Enclosing the natural occupation numbers of 1,5-naphthyridine

1,5-Naphthyridine, C₈H₆N₂, has the SMILES c1cnc2cccnc2c1, whose order numbers its heavy atoms. It is held planar, with these (y, z) in Å and their images under (y, z) → (−y, −z): C1 (−0.71, −2.37), C2 (0.70, −2.32), N3 (1.41, −1.21), C4 (0.71, −0.03), C5 (1.42, 1.20). Hydrogens lie on the outer bisectors, with C–H = 1.09 Å. Ĥ is the Coulomb Hamiltonian of 8 of its 10 valence π electrons (60 electrons in all are frozen) in 8 orbitals: π₂² π₃² π₄² π₅² of Hartree–Fock (RHF) in 6-31G, and the lowest 4 of the 5 virtual π combinations closest to the STO-3G space. Its rounded integrals define a finite-basis problem, not the continuum one. Energies are in mEh, with totals counted from E(RHF) = −415.163 Eh. The Fock levels are π₂ −499, π₃ −430 (20% each on C10 and C5), π₄ −344 (19% each on C4 and C9), π₅ −340 (18% each on C10 and C5), π₆ 132 (18% each on C10 and C5), π₇ 187 (21% each on C4 and C9), π₈ 245 (16% each on N3 and N8) and π₉ 350 (19% each on C1 and C6). Percentages are uncertified weights of orbitals on atoms and, below, of vectors in excitations i → a of the RHF determinant (only the largest are listed).

ψ is the lowest of 900 ¹Ag states (in C₂h), and n₁ ≥ … ≥ n₈ are the eigenvalues of its spin-summed one-electron density matrix. Given sharp floors L under its energy and β under the next level, bound them from the energies E and occupations of trial states φ: configuration interaction with at most a given number of unpaired electrons, the seniority. Bounds are rounded outwards. Widths are taken from the printed bounds; other table entries, intermediate steps and diagnostics use unrounded values.

As an exception, sums of occupations come from their rounded bounds. The margin (±) from Weyl's inequality is rounded up.

The second ¹Ag level (31% π₄ → π₈), rounded down, is β = 251. A verified Cholesky factorization of Ĥ − β plus a rank-one term proves that only ψ lies below it (this step needs the whole matrix, and is not timed below). A converged Temple bound gives L ≈ −82.5053. By Eckart, the angle between φ and ψ has sin²θ ≤ (E − L)/(β − L). Half of any orbital's occupation is a probability, sin²α, and no measurement separates two states by more than their angle, so α moves by at most θ. By min–max this holds for each n_k.

Seniority 4 lies 1.1191 above L, so θ ≤ arcsin √(1.1191/333.505) < 0.05797. Its n₅ = 0.0889 has α = 0.2124, so ψ's lies between 2 sin²(0.2124 − θ) and 2 sin²(0.2124 + θ), in [0.047, 0.143]. Its n₄ = 1.9146 has α = 1.3626, so ψ's lies between 2 sin²(1.3626 − θ) and 2 sin²(1.3626 + θ), in [1.861, 1.956]. Weyl's inequality with the trace distance gives only n₅ = 0.0889 ± 0.116, which does not even prove it positive. The last column divides by the uncertified true n₅ = 0.0920.
φ | dimension | ms to find φ | E − L | θ ≤ | true θ (uncertified) | n₄ of φ | of ψ | n₅ of φ | of ψ | width/n₅
RHF | 1 | <0.1 | 82.5 | 0.521 | 0.35 | 2 | [1.505, 2] | 0 | [0, 0.495] | 5.4
seniority 0 | 70 | 0.6 | 58.1 | 0.431 | 0.28 | 1.9791 | [1.483, 2] | 0.0224 | [0, 0.523] | 5.7
seniority 2 | 310 | 8 | 55.7 | 0.422 | 0.28 | 1.9761 | [1.487, 2] | 0.0253 | [0, 0.518] | 5.6
seniority 4 | 766 | 76 | 1.12 | 0.0580 | 0.027 | 1.9146 | [1.861, 1.956] | 0.0889 | [0.047, 0.143] | 1.0
seniority 6 | 886 | 110 | 0.614 | 0.0430 | 0.019 | 1.9131 | [1.874, 1.945] | 0.0904 | [0.058, 0.130] | 0.78

With seniority 6's θ ≤ 0.0430:
occupation | φ's natural orbital | in φ | α | in ψ
n₁ | 87% π₂ | 1.9673 | 1.4426 | [1.941, 1.986]
n₂ | 87% π₃ | 1.9508 | 1.4133 | [1.920, 1.974]
n₃ | 100% π₄ | 1.9367 | 1.3920 | [1.903, 1.964]
n₄ | 100% π₅ | 1.9131 | 1.3608 | [1.874, 1.945]
n₅ | 100% π₆ | 0.0904 | 0.2142 | [0.058, 0.130]
n₆ | 100% π₇ | 0.0610 | 0.1755 | [0.034, 0.094]
n₇ | 100% π₈ | 0.0498 | 0.1585 | [0.026, 0.081]
n₈ | 100% π₉ | 0.0309 | 0.1247 | [0.013, 0.056]

The weak occupations, from n₅ on, add up to [0.13, 0.37], while 8 less the others gives [0.13, 0.37]. Between 0.02 and 1.98, a common rule for choosing active orbitals, lie n₂ to n₇, and n₁ and n₈ remain undecided. Lowering L by 0.1 would widen n₅ to [0.055, 0.133], by 1 to [0.041, 0.157] and by 10 to [0.002, 0.291].